Rydberg blockade on a 16-site fragment of the simple cubic lattice, at detuning Δ = 0

Among 16 atoms, the blockaded pairs are 1–3, 1–7, 2–3, 2–9, 3–4, 3–5, 3–10, 4–11, 5–13, 6–7, 6–9, 7–8, 7–10, 7–14, 8–11, 9–10, 9–12, 9–15, 10–11, 10–13, 10–16, 12–13, 14–16, 15–16. No such pair may be doubly excited. In units of half the Rabi frequency, H = −Σ σˣᵢ − Δk on the allowed configurations, where k counts excited atoms and Δ = 0. Bound the lowest energy E₀.

Bounds, including those on Hψ/ψ, ⟨k⟩ and the cliques' levels, are rounded outwards (lower ones down, upper ones up). Widths come from the printed bounds.

Keeping the blockade only inside the cliques {1,3}, {2}, {4,11}, {5}, {6}, {7,8}, {9,12}, {10,13}, {14}, {15,16} enlarges the space, which can only lower the energy. Each clique is then a superatom whose drive grows as √size, with lowest level −√2 > −1.415 and −√1 = −1, so E₀ ≥ −6×1.415 − 4×1 = −12.49.

Off-diagonal elements are ≤ 0, so E₀ ≥ min Hψ/ψ for any ψ > 0 (Barta). The N(k) configurations with k excitations leave at most F(k) atoms free to be excited. Take ψ = 0.79ᵏ. Then Hψ/ψ (last column) is lowest for an excited set that leaves the most free:
k | N | such a set | its free atoms | F | −k/0.79 − 0.79F ≥
0 | 1 | {} | {1…16} | 16 | −12.64
1 | 16 | {1} | {2,4,5,6,8…16} | 13 | −11.54
2 | 96 | {1,2} | {4,5,6,8,10…16} | 11 | −11.23
3 | 287 | {1,2,6} | {4,5,8,10…16} | 10 | −11.7
4 | 474 | {1,2,4,6} | {5,8,10,12…16} | 8 | −11.39
5 | 465 | {1,2,4,6,8} | {5,10,12…16} | 7 | −11.86
6 | 302 | {1,2,4,5,6,8} | {10,12,14,15,16} | 5 | −11.55
7 | 144 | {1,2,4,5,6,8,12} | {10,14,15,16} | 4 | −12.03
8 | 48 | {1,2,4,5,6,8,10,12} | {14,15} | 2 | −11.71
9 | 10 | {1,2,4,5,6,8,10,12,14} | {15} | 1 | −12.19
10 | 1 | {1,2,4,5,6,8,10,12,14,15} | {} | 0 | −12.66
So this ψ gives E₀ ≥ −12.66. From above, ψ = 0.85ᵏ weights the rows by N×0.7225ᵏ ≈ 1, 11.6, 50.1, 108, 129, 91.5, 43.0, 14.8, 3.56, 0.536, 0.0388. The unrounded weights give ⟨k⟩ ≥ 3.982, so E₀ ≤ −(2/0.85)⟨k⟩ ≤ −9.36.

Now let ψ be any function of k. Barta gives E₀ ≥ −11.64 if every ratio r(k) = ψ(k+1)/ψ(k) has F(k)r(k) ≤ 11.64 − k/r(k−1). Rounding each down:
  r(0) = 11.64/16 → 0.727
  r(1) = (11.64 − 1/0.727)/13 → 0.789
  r(2) = (11.64 − 2/0.789)/11 → 0.827
  r(3) = (11.64 − 3/0.827)/10 → 0.801
  r(4) = (11.64 − 4/0.801)/8 → 0.83
  r(5) = (11.64 − 5/0.83)/7 → 0.802
  r(6) = (11.64 − 6/0.802)/5 → 0.831
  r(7) = (11.64 − 7/0.831)/4 → 0.804
  r(8) = (11.64 − 8/0.804)/2 → 0.844
  r(9) = (11.64 − 9/0.844)/1 → 0.976
and finally 11.64 − 10/0.976 ≈ 1.4 ≥ 0. This is a tridiagonal eigenproblem with squared off-diagonals (k+1)F(k) = 16, 26, 33, 40, 40, 42, 35, 32, 18, 10. Rayleigh's upper bound replaces F(k) by its mean (k+1)N(k+1)/N(k), giving 16, 2²×96/16 ≈ 24.0, 3²×287/96 ≈ 26.9, 4²×474/287 ≈ 26.4, 5²×465/474 ≈ 24.5, 6²×302/465 ≈ 23.4, 7²×144/302 ≈ 23.4, 8²×48/144 ≈ 21.3, 9²×10/48 ≈ 16.9, 10²×1/10 ≈ 10.0.

Or each excited atom brings its own factor:
atoms | neighbours | factor | true occupation ≈
1, 2, 6 | 1: {3,7} | 0.86 | 0.48
4, 5, 8, 12, 14, 15 | 4: {3,11} | 0.86 | 0.45
11, 13, 16 | 11: {4,8,10} | 0.51 | 0.02
3, 7, 9 | 3: {1,2,4,5,10} | 0.51 | 0.003
10 | 10: {3,7,9,11,13,16} | 0.86 | 0.38
Of the 1844 configurations, none is worse than the first of these three:
  {3,7,9,11,13,16} excited, none free: −6/0.51 ≥ −11.765
  none excited, all free: −10×0.86 − 6×0.51 ≥ −11.660
  {1,2,4,5,6,8,10,12,14,15} excited, none free: −10/0.86 ≥ −11.628
So E₀ ≥ −11.765, against −12.66 with one factor.

Barta's and Rayleigh's bounds, each optimized separately, with parameters counted after symmetry and widths relative to the 10.1847 that driving provably gains:
  ψ(k), from the two tridiagonal eigenvalues (10 parameters): [−11.6359, −9.4680], 21%
  a factor per excited atom (5 parameters): [−11.6620, −10.1745], 15%
  × a function of k (14 parameters): [−10.8060, −10.1774], 6.2%
  × a factor per free atom (19 parameters, 0.2 s): [−10.2865, −10.1841], 1.0%
  × second-neighbour pair factors (28 parameters, 0.3 s): [−10.2347, −10.1843], 0.49%
  eigenvector (all 1844 configurations): [−10.1848, −10.1847]

Eigenvectors also give E₀ ≥ −9.1205 at Δ = −0.25 and −11.4371 at 0.25. By concavity in Δ, the ground state's ⟨k⟩ lies between 4(10.1847 − 9.1205) = 4.2568 and 4(11.4371 − 10.1847) = 5.0096.